Energy bounds for the spin-3/2 XXZ chain with bonds from the substitution A → AAB, B → ABB

An infinite chain has spins Sₙ of length 3/2 (ħ = 1). A bond of type A adds SˣₙSˣₙ₊₁ + SʸₙSʸₙ₊₁ + 0.5 SᶻₙSᶻₙ₊₁ to H, and one of type B adds −(SˣₙSˣₙ₊₁ + SʸₙSʸₙ₊₁) − 0.5 SᶻₙSᶻₙ₊₁. The letters are those of the infinite word that A → AAB, B → ABB generates. Bound the ground-state energy per site, e.

Bounds are rounded outwards (lower ones down, upper ones up). Gaps come from the printed bounds.

The word begins AABAABABBAABAABABBAABABB. The letter counts transform by [[2, 1], [1, 2]], with leading eigenvalue 3, so A and B have frequencies 1/2 and 1/2. Counting longer words in the substituted ones gives theirs likewise. Share each term equally among the windows of three spins that hold it. H is the sum of the windows' operators, so e is at least the mean of their lowest levels.

bonds | frequency | operator | lowest level
AA | 1/6 | 0.5 (Sˣ₁Sˣ₂ + Sʸ₁Sʸ₂) + 0.25 Sᶻ₁Sᶻ₂ + 0.5 (Sˣ₂Sˣ₃ + Sʸ₂Sʸ₃) + 0.25 Sᶻ₂Sᶻ₃ | −2.7416
AB | 1/3 | 0.5 (Sˣ₁Sˣ₂ + Sʸ₁Sʸ₂) + 0.25 Sᶻ₁Sᶻ₂ − 0.5 (Sˣ₂Sˣ₃ + Sʸ₂Sʸ₃) − 0.25 Sᶻ₂Sᶻ₃ | −(25 + √265)/16 ≈ −2.5799
BA | 1/3 | −0.5 (Sˣ₁Sˣ₂ + Sʸ₁Sʸ₂) − 0.25 Sᶻ₁Sᶻ₂ + 0.5 (Sˣ₂Sˣ₃ + Sʸ₂Sʸ₃) + 0.25 Sᶻ₂Sᶻ₃ | −(25 + √265)/16 ≈ −2.5799
BB | 1/6 | −0.5 (Sˣ₁Sˣ₂ + Sʸ₁Sʸ₂) − 0.25 Sᶻ₁Sᶻ₂ − 0.5 (Sˣ₂Sˣ₃ + Sʸ₂Sʸ₃) − 0.25 Sᶻ₂Sᶻ₃ | −2.3847

So e ≥ −2.5744.

On four spins equal shares give −2.5439. Shares may depend on the word, if they still add up along the chain. These optimized and rounded ones do better:

bonds | frequency | operator | lowest level
AAB | 1/6 | 0.26 (Sˣ₁Sˣ₂ + Sʸ₁Sʸ₂) + 0.26 Sᶻ₁Sᶻ₂ + 0.68 (Sˣ₂Sˣ₃ + Sʸ₂Sʸ₃) + 0.12 Sᶻ₂Sᶻ₃ − 0.34 (Sˣ₃Sˣ₄ + Sʸ₃Sʸ₄) − 0.18 Sᶻ₃Sᶻ₄ | −3.28203
ABA | 1/6 | 0.06 (Sˣ₁Sˣ₂ + Sʸ₁Sʸ₂) + 0.12 Sᶻ₁Sᶻ₂ − 0.32 (Sˣ₂Sˣ₃ + Sʸ₂Sʸ₃) − 0.14 Sᶻ₂Sᶻ₃ + 0.06 (Sˣ₃Sˣ₄ + Sʸ₃Sʸ₄) + 0.12 Sᶻ₃Sᶻ₄ | −1.13844
ABB | 1/6 | 0.06 (Sˣ₁Sˣ₂ + Sʸ₁Sʸ₂) + 0.12 Sᶻ₁Sᶻ₂ − 0.64 (Sˣ₂Sˣ₃ + Sʸ₂Sʸ₃) − 0.42 Sᶻ₂Sᶻ₃ − 0.02 (Sˣ₃Sˣ₄ + Sʸ₃Sʸ₄) + 0.1 Sᶻ₃Sᶻ₄ | −1.74689
BAA | 1/6 | −0.34 (Sˣ₁Sˣ₂ + Sʸ₁Sʸ₂) − 0.18 Sᶻ₁Sᶻ₂ + 0.68 (Sˣ₂Sˣ₃ + Sʸ₂Sʸ₃) + 0.12 Sᶻ₂Sᶻ₃ + 0.26 (Sˣ₃Sˣ₄ + Sʸ₃Sʸ₄) + 0.26 Sᶻ₃Sᶻ₄ | −3.28203
BAB | 1/6 | −0.34 (Sˣ₁Sˣ₂ + Sʸ₁Sʸ₂) − 0.18 Sᶻ₁Sᶻ₂ + 0.88 (Sˣ₂Sˣ₃ + Sʸ₂Sʸ₃) + 0.26 Sᶻ₂Sᶻ₃ − 0.34 (Sˣ₃Sˣ₄ + Sʸ₃Sʸ₄) − 0.18 Sᶻ₃Sᶻ₄ | −3.93642
BBA | 1/6 | −0.02 (Sˣ₁Sˣ₂ + Sʸ₁Sʸ₂) + 0.1 Sᶻ₁Sᶻ₂ − 0.64 (Sˣ₂Sˣ₃ + Sʸ₂Sʸ₃) − 0.42 Sᶻ₂Sᶻ₃ + 0.06 (Sˣ₃Sˣ₄ + Sʸ₃Sʸ₄) + 0.12 Sᶻ₃Sᶻ₄ | −1.74689

So e ≥ −2.5222.

From above, cut the chain into blocks in symmetrized ground states, so that cut bonds average to zero. For example, open blocks have ground energies −3.206 for A, −2.496 for B, −7.735 for AAB, −7.941 for ABA, −7.498 for ABB and −7.383 for BAB. Optimized cuts give e ≤ −1.427 for blocks of up to 2 spins, −1.909 for 4, −2.112 for 6 and −2.172 for 8. With up to six, the main blocks are ABBAA (33% of the spins), AABAB (33%) and ABBAB (17%). After 6 substitutions A and B become blocks of 729 and 729 spins that tile the chain with the frequencies of A and B. On them, matrix-product states of bond dimension 16 have energies of at most −1775.83 and −1775.58, so the mean energy over the mean length gives e ≤ −2.435.

In the optimized lower bounds below, each window may pass to the next any operator on their common spins, which can beat the shares printed above. A gap is the distance to −2.435, as a fraction of |e| ≈ 2.435.

spins | words | equal shares | gap | optimized | gap | time
3 | 4 | −2.5744 | 5.7% | −2.565 | 5.3% | 0.7 s
4 | 6 | −2.5439 | 4.5% | −2.513 | 3.2% | 3 s

Hence −2.513 ≤ e ≤ −2.435. The lower bound comes from the optimized windows of four spins in this table, by a separate certificate that is not printed.